Zero-point energy of ³⁵Cl¹⁹F⁺ from local energies

The ²Π state of ³⁵Cl¹⁹F⁺, not rotating and with electron spin ignored, is modelled in cm⁻¹ on the whole line by

H = −6.628 d²/dx² + V, V = 32120y² + 800y³ + 600y⁴, y = 1 − e⁻ˣ < 1.

Here x = 2.2(r − 1.539) for a bond length r in Å, and the reduced mass 12.31 u gives the kinetic coefficient K = 6.628. V was fitted to CCSD(T)/def2-TZVPP energies from 1.35 to 1.85 Å (rms error 10 cm⁻¹ about its unrounded minimum) and made to keep a single well outside that range; the rounded numbers define H.

Enclose the lowest eigenvalue E₀, and test the spectroscopic formulas for ³⁵Cl¹⁹F⁺ against it. All claims are about this model, not about experiment.

Bounds, including any figure marked "at least", are rounded outwards (lower ones down, upper ones up). Slacks and percentages come from the printed numbers.

Expanding, V = 32120(x² − 0.9751x³ + 0.5647x⁴ + …). Perturbation theory then gives levels Y₀₀ + ωₑ(v + ½) − ωₑxₑ(v + ½)², with ωₑ = 2√(6.628·32120) = 922.803034, ωₑxₑ = 6.202372 and Dunham's constant Y₀₀ = 0.024894.

A Morse curve D(y − η)² has levels (2v + 1)√(KD)(1 − η) − K(v + ½)². With D = 31867 and η = −0.00015, V minus that curve is about −0.000717 − 9.56y + 253y² + 800y³ + 600y⁴, which is at least −0.09 (lowest at y = 0.017). So

E₀ ≥ √(6.628·31867)·1.00015 − 6.628/4 − 0.09 ≥ 457.9.

For A = d/dx + W(y), H = K A†A + U with U = V − KW² + K(1 − y)dW/dy, so E₀ ≥ min U. A linear W repeats the Morse comparison. A term wy² in W would cancel the 800y³ at w ≈ 0.867, and keeps U bounded below for |w| < √(600/6.628) = 9.51. Take

W = −0.48755 + 69.617y + 0.867y²,
U ≈ 459.846 + 0.003557y − 8.668y² − 0.1048y³ + 595y⁴.

U has minima 459.8142 at y = −0.085 and 459.8146 at y = 0.085, so E₀ ≥ 459.814. That removes 97% of the Morse bound's slack. It is still 0.061 under the best upper bound below, 459.875409. In an uncertified grid solution the discarded K⟨A†A⟩ accounts for 2.3×10⁻⁵ cm⁻¹, and the rest is the mean of U above the bound.

From above, take φ = exp(−69.12x − 69.6e⁻ˣ). Integrating by parts, 139.2⟨yⁿ⁺¹⟩ = (0.96 − n)⟨yⁿ⟩ + n⟨yⁿ⁻¹⟩, so ⟨y⟩ = 0.006897, ⟨y²⟩ = 0.00718192628, ⟨y³⟩ = 4.5430×10⁻⁵ and ⟨y⁴⟩ = 0.00015412. The kinetic energy is 6.628·69.12/2, and

E₀ ≤ ⟨H⟩ ≈ 229.063680 + 230.683472 + 0.036344 + 0.092470, at most 459.87597.

The local energy Hφ/φ ≈ 459.78 − 18.45y + 12.91y² + 800y³ + 600y⁴ has variance σ² = 1.3874. Also V ≥ 31890(y + 0.0004)² − 1, which puts E₁ above 1363. Temple's inequality, E₀ ≥ ⟨H⟩ − σ²/(E₁ − ⟨H⟩), then lowers ⟨H⟩ by 1.3874/(1363 − 459.87597) ≈ 0.001536, to E₀ ≥ 459.87443.

Now multiply φ by a polynomial F(y). Any positive ψ gives Barta's bound E₀ ≥ min Hψ/ψ, which is the factorization with W = −ψ′/ψ; a linear program chooses F for it. Temple's bound uses the F of lowest energy (Ritz's). Each slack is the distance below 459.875409, relative to the anharmonic shift |E₀ − ωₑ/2| = 1.53.

degree ≤ | Barta | slack | Temple | slack | Ritz (upper) | time
0 | 290.7 | 11100% | 459.87443 | 0.064% | 459.87597 | 200 ms
2 | 458.5 | 90% | 459.8743 | 0.072% | 459.87593 | 400 ms
4 | 459.73 | 9.5% | 459.875404 | 0.00033% | 459.875409 | 400 ms
6 | 459.8728 | 0.17% | 459.875408 | 6.5×10⁻⁵% | 459.875409 | 700 ms
8 | 459.87527 | 0.0091% | 459.875408 | 6.5×10⁻⁵% | 459.875409 | 1.1 s

Barta's certificate for degree ≤ 6 is F = 1 + 0.0076856y − 0.00673y² − 0.29058y³ − 0.383y⁴ − 0.29y⁵. Its local energy dips to 459.87295 at y = −0.164, 459.87291 at y = −0.010 and 459.87289 at y = 0.130, while φ has an rms width of 0.084 in y. Sturm's theorem shows that neither F nor (H − 459.8728)(Fφ)/φ has a root with y ≤ 1.

Barta's bound passes Temple's for φ alone at degree 8. For ³⁵Cl¹⁹F⁺ the best enclosure is 459.875408 ≤ E₀ ≤ 459.875409 cm⁻¹. Hence ωₑ/2 = 461.40 is too high by at least 1.5, ωₑ/2 − ωₑxₑ/4 = 459.8509 is too low by at least 0.024 and ωₑ/2 − ωₑxₑ/4 + Y₀₀ = 459.875818 is too high by at least 0.00040.

Gaps and ratios use the printed bounds unless stated. Intermediate decimals and uncertified values are each rounded from full precision, but the tested formulas use the printed constants. The final lower bound is the table's at degree 6, and the worked certificates are lower rungs.